Planar squeezing of a spin 7: bounds from sums of squares

How closely can a spin have both S_x = 6.5 and S_y = 0? The mean of (S_x − 6.5)² + 0.25 S_y² is that of H + 42.25. On the 15 states of S = 7, with [S_x, S_y] = iS_z,
H = S_x² + 0.25 S_y² − 13 S_x.
Bound the lowest eigenvalue E.

Bounds are rounded outwards (lower ones down, upper ones up). Gaps come from the printed numbers, unless stated otherwise.

A coherent state along the unit vector n has ⟨S_x²⟩ = 45.5 n_x² + 3.5, so ⟨H⟩ = 45.5 n_x² + 11.375 n_y² − 91 n_x + 4.375. At n = (1, 0, 0), E ≤ −41.125. With m the projection on the unrounded best n, the states m = 6 and 5 lie 1.63 and 5.00 above m = 7, and |⟨7|H|5⟩| ≈ 1.19. Mixing m ≥ 5 gives E ≤ −41.3948, m ≥ 3 gives E ≤ −41.4133 and m ≥ −1 gives E ≤ −41.4137.

Berezin–Lieb. H is an integral over coherent-state projectors, which resolve the identity, of a function found by S_x → 8 n_x and S_x² → 8·8.5 n_x² − 4. So E is at least that function's minimum on the sphere. The function is 68 n_x² + 17 n_y² − 104 n_x − 5. Completing squares, E ≥ −5 − 52²/68 ≥ −44.765.

Real squares. No multiple of the Casimir S_x² + S_y² + S_z² = 56 is needed. Completing each square, E ≥ 0 − 6.5² ≥ −42.250. Equality would need the sharp values S_x = 6.5 and S_y = 0, against ΔS_y ΔS_z ≥ |⟨S_x⟩|/2 = 3.25.

Complex squares are positive too, and bring in the commutators:
A = 1.014 S_x − 6.47, A†A = 1.028196 S_x² − 13.12116 S_x + 41.8609,
B = 0.014 S_z − 0.06 iS_y, B†B = 0.0036 S_y² + 0.000196 S_z² − 0.00084 S_x.
With 0.014 times the Casimir,
H + 0.784 = 1.014 S_x² + 0.264 S_y² + 0.014 S_z² − 13 S_x = A†A/1.014 + B†B/0.014 + r S_y² − 6.47²/1.014,
where r = 0.264 − 0.06²/0.014 ≈ 0.0069 > 0. So E ≥ −0.784 − 6.47²/1.014 ≥ −42.067.

Diagonalization gives E ≤ −41.413724, which is about 0.289 below the best coherent state's −41.1250. Gaps are shares of that 0.289. The ground state's unrounded moments give ⟨A†A/1.014⟩ ≈ 0.49, ⟨B†B/0.014⟩ ≈ 0.15 and ⟨r S_y²⟩ ≈ 0.013. The best sums of squares of polynomials of degree d in the spin give these bounds, beside the (uncertified) moments of their dual solutions. Each row has its own certificate, which isn't printed, so d = 1 can beat the rounded squares above.
d | operators | E ≥ | gap | ⟨S_x²⟩ | ⟨S_y²⟩ | ⟨S_z²⟩ | ⟨S_x⟩ | time
1 | 4 | −42.061439 | 224% | 40.82 | 0.71 | 14.47 | 6.39 | 20 ms
2 | 9 | −41.413800 | 0.026% | 47.62 | 1.84 | 6.53 | 6.88 | 50 ms
3 | 16 | −41.413725 | 0.00035% | 47.62 | 1.84 | 6.53 | 6.88 | 0.2 s
exact | – | −41.413725 | – | 47.62 | 1.84 | 6.53 | 6.88 | –

For other spins, with the linear terms multiplied by S/7, the energy, that scale and each method's gap are below. The row S = 7 uses the figures above, and the others unrounded ones.
S | E ≤ | scale | Berezin–Lieb | real squares | d = 1 | d = 2
7/2 | −10.139 | 0.0769 | 2834% | 550% | 387% | ≤0.01%
7 | −41.413 | 0.289 | 1160% | 289% | 224% | 0.026%
14 | −167.246 | 0.738 | 770% | 238% | 203% | 0.31%
28 | −671.931 | 1.14 | 941% | 357% | 330% | 4.1%